Heisenberg tree of seven spins with a staggered mode

With Pauli matrices X, Y, Z, and no cut-off on the quanta, whose energy is the unit,
H = h + a†a + gV(a + a†), g = 0.3,
h = X₁X₂ + Y₁Y₂ + Z₁Z₂ + X₂X₃ + Y₂Y₃ + Z₂Z₃ + X₃X₄ + Y₃Y₄ + Z₃Z₄ + X₃X₆ + Y₃Y₆ + Z₃Z₆ + X₄X₅ + Y₄Y₅ + Z₄Z₅ + X₆X₇ + Y₆Y₇ + Z₆Z₇,
V = Z₁ − Z₂ + Z₃ − Z₄ + Z₅ − Z₆ + Z₇.
Enclose the lowest energy E.

Bounds are rounded outwards (lower ones down, upper ones up). Gaps come from the printed numbers.

h has the lowest level −11.306. With |A|² = A†A, dropping |a + gV|² leaves h − 0.09V² ≥ −13.657, where
V² = 7 − 2(Z₁Z₂ − Z₁Z₃ + Z₁Z₄ − Z₁Z₅ + Z₁Z₆ − Z₁Z₇ + Z₂Z₃ − Z₂Z₄ + Z₂Z₅ − Z₂Z₆ + Z₂Z₇ + Z₃Z₄ − Z₃Z₅ + Z₃Z₆ − Z₃Z₇ + Z₄Z₅ − Z₄Z₆ + Z₄Z₇ + Z₅Z₆ − Z₅Z₇ + Z₆Z₇).
The bound ignores the commutators
C = [h, V] = 4i(X₁Y₂ − Y₁X₂ − X₂Y₃ + Y₂X₃ + X₃Y₄ − Y₃X₄ + X₃Y₆ − Y₃X₆ − X₄Y₅ + Y₄X₅ − X₆Y₇ + Y₆X₇),
D = [V, C] = −16(X₁X₂ + Y₁Y₂ + X₂X₃ + Y₂Y₃ + X₃X₄ + Y₃Y₄ + X₃X₆ + Y₃Y₆ + X₄X₅ + Y₄Y₅ + X₆X₇ + Y₆Y₇),
C†C = 192 − 32(Z₁Z₂ − X₁X₃ − Y₁Y₃ + Z₂Z₃ − X₂X₄ − Y₂Y₄ − X₂X₆ − Y₂Y₆ + Z₃Z₄ − X₃X₅ − Y₃Y₅ + Z₃Z₆ − X₃X₇ − Y₃Y₇ + Z₄Z₅ − X₄X₆ − Y₄Y₆ + Z₆Z₇) + 32(X₁Y₂X₃Y₄ − X₁Y₂Y₃X₄ − Y₁X₂X₃Y₄ + Y₁X₂Y₃X₄ + X₁Y₂X₃Y₆ − X₁Y₂Y₃X₆ − Y₁X₂X₃Y₆ + Y₁X₂Y₃X₆ − X₁Y₂X₄Y₅ + X₁Y₂Y₄X₅ + Y₁X₂X₄Y₅ − Y₁X₂Y₄X₅ − X₁Y₂X₆Y₇ + X₁Y₂Y₆X₇ + Y₁X₂X₆Y₇ − Y₁X₂Y₆X₇ + X₂Y₃X₄Y₅ − X₂Y₃Y₄X₅ − Y₂X₃X₄Y₅ + Y₂X₃Y₄X₅ + X₂Y₃X₆Y₇ − X₂Y₃Y₆X₇ − Y₂X₃X₆Y₇ + Y₂X₃Y₆X₇ − X₃X₄Y₅Y₆ + X₃Y₄X₅Y₆ + Y₃X₄Y₅X₆ − Y₃Y₄X₅X₆ − X₃Y₄X₆Y₇ + X₃Y₄Y₆X₇ + Y₃X₄X₆Y₇ − Y₃X₄Y₆X₇ + X₄Y₅X₆Y₇ − X₄Y₅Y₆X₇ − Y₄X₅X₆Y₇ + Y₄X₅Y₆X₇).

Eigenstates have ⟨[H, Va]⟩ = ⟨(C − V)a − gV²⟩ = 0. Adding cg times this and its adjoint turns the square into |a + g(1 − c)V − gcC|², and leaves h − g²[(1 + c²)V² − c(1 − c)D + c²C†C]. Its lowest level, a lower bound on E for any c, is at least −13.435 at c = 0.03, −13.331 at 0.05, −13.232 at 0.1, −13.397 at 0.15 and −13.905 at 0.2 (near the best of eleven values tried, 50 ms in all). For c = 0.1 the operator is
h − 0.0909V² + 0.0081D − 0.0009C†C.

The adiabatic bound works with the coordinate q = (a + a†)/2 instead. The zero-point energy of an oscillator of frequency κ gives a†a ≥ (1 − κ²)q² − (1 − κ)/2, and what is left can be minimized at each q. The lowest level of h + 0.6qV is concave in q, so it lies above its chords, and its slope is at most 4.2 in size. At q = 0, ±0.4, …, ±2.8 it is at least −11.307, −12.092, −13.122, −14.315, −15.619, −17.001, −18.439, −19.918. With κ = 0.1 the worst piece is −10.091 − 3.455q + 0.99q² − 0.45, at q ≈ 1.745, so E ≥ −13.556. A finer and wider grid gives −13.549 at κ = 0.1, and a coherent state at q = 1.7 gives E ≤ −13.068.

Ritz gives −11.958 with 1 quantum, −12.380 with 2, −12.851 with 4, −13.106 with 8 and −13.1235030 with 16. From below, E ≥ x if every 128×128 pivot Fₙ = h + n − x − (n + 1)g²VFₙ₊₁⁻¹V is positive, where a completed square shows Fₙ ≥ n/2 for large n. With that and Ritz at 33 quanta, E is in [−13.1235041, −13.1235040] (0.5 s). Relative to the shift from h's level (≈ 1.82) the gaps are 29% (square), 6.0% (commutator) and 23% (adiabatic).

uncertified means | h | V² | D | C†C
lowest level at c = 0 | −10.73 | 32.50 | 96.28 | 301.29
at c = 0.1 | −10.36 | 35.89 | 85.94 | 334.65
Ritz state, with ⟨a†a⟩ ≈ 2.8 | −10.19 | 36.58 | 82.50 | 363.80

As g varies, with the lower bounds on the left:
g | square | commutator (c) | adiabatic (κ) | E | coherent state
0.075 | −11.421 | −11.378 (0.15) | −11.536 (0.75) | [−11.362, −11.361] | −11.347
0.15 | −11.787 | −11.625 (0.15) | −11.863 (0.45) | [−11.562, −11.561] | −11.513
0.225 | −12.485 | −12.164 (0.1) | −12.431 (0.2) | [−12.055, −12.054] | −11.983
0.3 | −13.657 | −13.232 (0.1) | −13.549 (0.1) | [−13.124, −13.123] | −13.068
0.45 | −17.942 | −17.575 (0.05) | −17.983 (0.05) | [−17.508, −17.507] | −17.483
0.6 | −24.953 | −24.687 (0.03) | −25.133 (0) | [−24.643, −24.642] | −24.622